Two qubits with antisymmetric exchange, and one mode with transverse coupling

With Pauli matrices X, Y, Z and an untruncated oscillator a, in units of a's quantum,
H = 0.5Z₁ + Z₂ + 0.5(X₁Z₂ − Z₁X₂) + a†a + 0.5(X₁ + X₂)(a + a†).
Bound the ground energy E from below, by sums of squares and by constraints on the ground state's moments.

Bounds are rounded outwards (lower ones down, upper ones up). Gaps and percentages come from the printed numbers, unless stated otherwise.

H is real. A Ritz state with up to 10 quanta gives E ≤ −2.08628550, which is S ≈ 0.261 below the uncoupled level at −1.825. Dropping the square A†A with A = 0.5(X₁ + X₂) + a leaves −0.5 + 0.5Z₁ + Z₂ − 0.5(X₁X₂ − X₁Z₂ + Z₁X₂), so E ≥ −2.3924, a gap of 1.2 S.

Any other squares A†A may be dropped too, if what remains acts on the qubits alone. Letting A combine a, a† and qubit operators of the same symmetry gives −2.1004, closing 95% of that gap. Further terms in A, the best pair first, with the runners-up in brackets:
Z₁a and Z₁a†: −2.0889, 99% closed (in their place, the pair with X₂a would reach about −2.0894 and that with X₁X₂a −2.0898).
X₂a and X₂a†: −2.0879, 99% closed (in their place, the pair with Z₁X₂a would reach about −2.0879 and that with X₁X₂a −2.0882).
X₁a and X₁a†: −2.08685, 99.8% closed (in their place, the pair with X₁X₂a would reach about −2.08695 and that with iY₁X₂a −2.08696).

Pruned and rounded, such a certificate is H = R + Σ Qᵢⱼvᵢ†vⱼ, with Q positive semidefinite and given by its lower triangle:
v = (X₁, iY₁, X₂, iY₂, iX₁Y₂, X₁Z₂, iY₁X₂, a, a†),
Q = [0.299; −0.136, 0.085; 0.34, −0.181, 0.423; −0.239, 0.146, −0.319, 0.26; −0.102, 0.062, −0.136, 0.11, 0.049; 0.044, −0.047, 0.084, −0.083, −0.036, 0.044; 0.108, −0.067, 0.145, −0.117, −0.05, 0.038, 0.055; 0.388, −0.085, 0.33, −0.15, −0.064, −0.06, 0.068, 0.901; 0.112, −0.085, 0.17, −0.15, −0.064, 0.06, 0.068, 0, 0.099].
Expanding reproduces H's terms with oscillators, here up to adjoints:
X₁a: 0.388 + 0.112 = 0.5
X₂a: 0.33 + 0.17 = 0.5
a†a: 0.901 + 0.099 = 1
iY₁a: 0.085 − 0.085 = 0
iY₂a: 0.15 − 0.15 = 0
iX₁Y₂a: 0.064 − 0.064 = 0
X₁Z₂a: −0.06 + 0.06 = 0
iY₁X₂a: −0.068 + 0.068 = 0
What remains is R = −1.314 − 0.22X₁ + 0.228Z₁ + 0.206X₂ + 0.274Z₂ − 0.514X₁X₂ + 0.228X₁Z₂ − 0.292Y₁Y₂ − 0.284Z₁X₂ + 0.006Z₁Z₂, whose lowest eigenvalue gives E ≥ −2.131. This short version closes 85% of the first gap.

Allowing every A that is linear in the oscillator is the same as minimizing ⟨H⟩ over moments of degree 2 with all ⟨A†A⟩ ≥ 0, and gives −2.086370. An eigenstate also has ⟨[H, O]⟩ = 0, which that optimum violates. Of the most violated cases, these four gain most, with shares from unrounded bounds:
[H, Z₁a] = −0.5iY₁ − 0.5Z₁X₂ − Z₁a − iY₁Z₂a − i(Y₁a² + Y₁a†a) has the mean 0.0019. Imposed alone, it closes 1.8% of what is left.
[H, Z₂a] = −0.5iY₂ − 0.5X₁Z₂ − Z₂a + iZ₁Y₂a − i(Y₂a² + Y₂a†a) has the mean 0.0015. Imposed alone, it closes 1.6% of what is left.
[H, X₂a²] = −a − X₁X₂a − 2X₂a² + 2iY₂a² + iX₁Y₂a² has the mean −0.0035. Imposed alone, it closes 1.3% of what is left.
[H, Z₁X₂a] = −0.5Z₁ − 0.5iY₁X₂ − Z₁X₂a + 2iZ₁Y₂a − i(Y₁X₂a² + Y₁X₂a†a) has the mean 0.0015. Imposed alone, it closes under 1% of what is left.
A ground state has ⟨O†[H, O]⟩ ≥ 0 as well, since O cannot lower its energy. One case limits the fourth moment:
O = a²: ⟨X₁a†²a + X₂a†²a + 2a†²a²⟩ ≤ 0.

In the table O runs over the products whose commutator fits the degree, and ⟨Oᵢ†[H, Oⱼ]⟩ is a positive matrix.
constraints | moments | lower bound | gap/S | time
degree 2: squares | 51 | −2.086370 | 3.2e-4 | 20 ms
and [H, O] | 51 | −2.0862874 | 7.3e-6 | 20 ms
and O†[H, O] | 51 | −2.08628637 | 3.3e-6 | 50 ms
degree 4: squares alone | 125 | −2.086370 | 3.2e-4 | 60 ms
and O†[H, O] for O = a² | 125 | −2.0862923 | 2.6e-5 | 50 ms
and [H, O] | 125 | −2.08628580 | 1.1e-6 | 60 ms
and O†[H, O] | 125 | −2.08628553* | 1.1e-7 | 0.2 s
*Proved, but the solver was too inaccurate to tell whether these constraints give more.
Squares of degree 4 alone gain nothing, as their quartic terms cannot cancel. The solver's residuals are bounded with the ground state's ‖aᵏψ‖ ≤ 1, which follows from taking those powers for O. Maximizing ⟨H⟩ under the last row's constraints gives E ≤ −2.0862854 with no trial state.

With ⟨H⟩ held below the Ritz bound, the sixth row encloses these moments of the equal mixture of ground states:
moment | first row's optimum (uncertified) | proved
⟨Z₁⟩ | −0.486 | [−0.4863, −0.4862]
⟨Z₂⟩ | −0.860 | [−0.8601, −0.8600]
⟨X₁Z₂⟩ | −0.731 | [−0.7305, −0.7304]
⟨Z₁X₂⟩ | 0.308 | [0.3079, 0.3080]
⟨X₁a⟩ | −0.451 | [−0.4507, −0.4506]
⟨X₂a⟩ | −0.265 | [−0.2647, −0.2646]
⟨a²⟩ | 0.358 | [0.3576, 0.3577]
⟨a†a⟩ | 0.252 | [0.2513, 0.2514]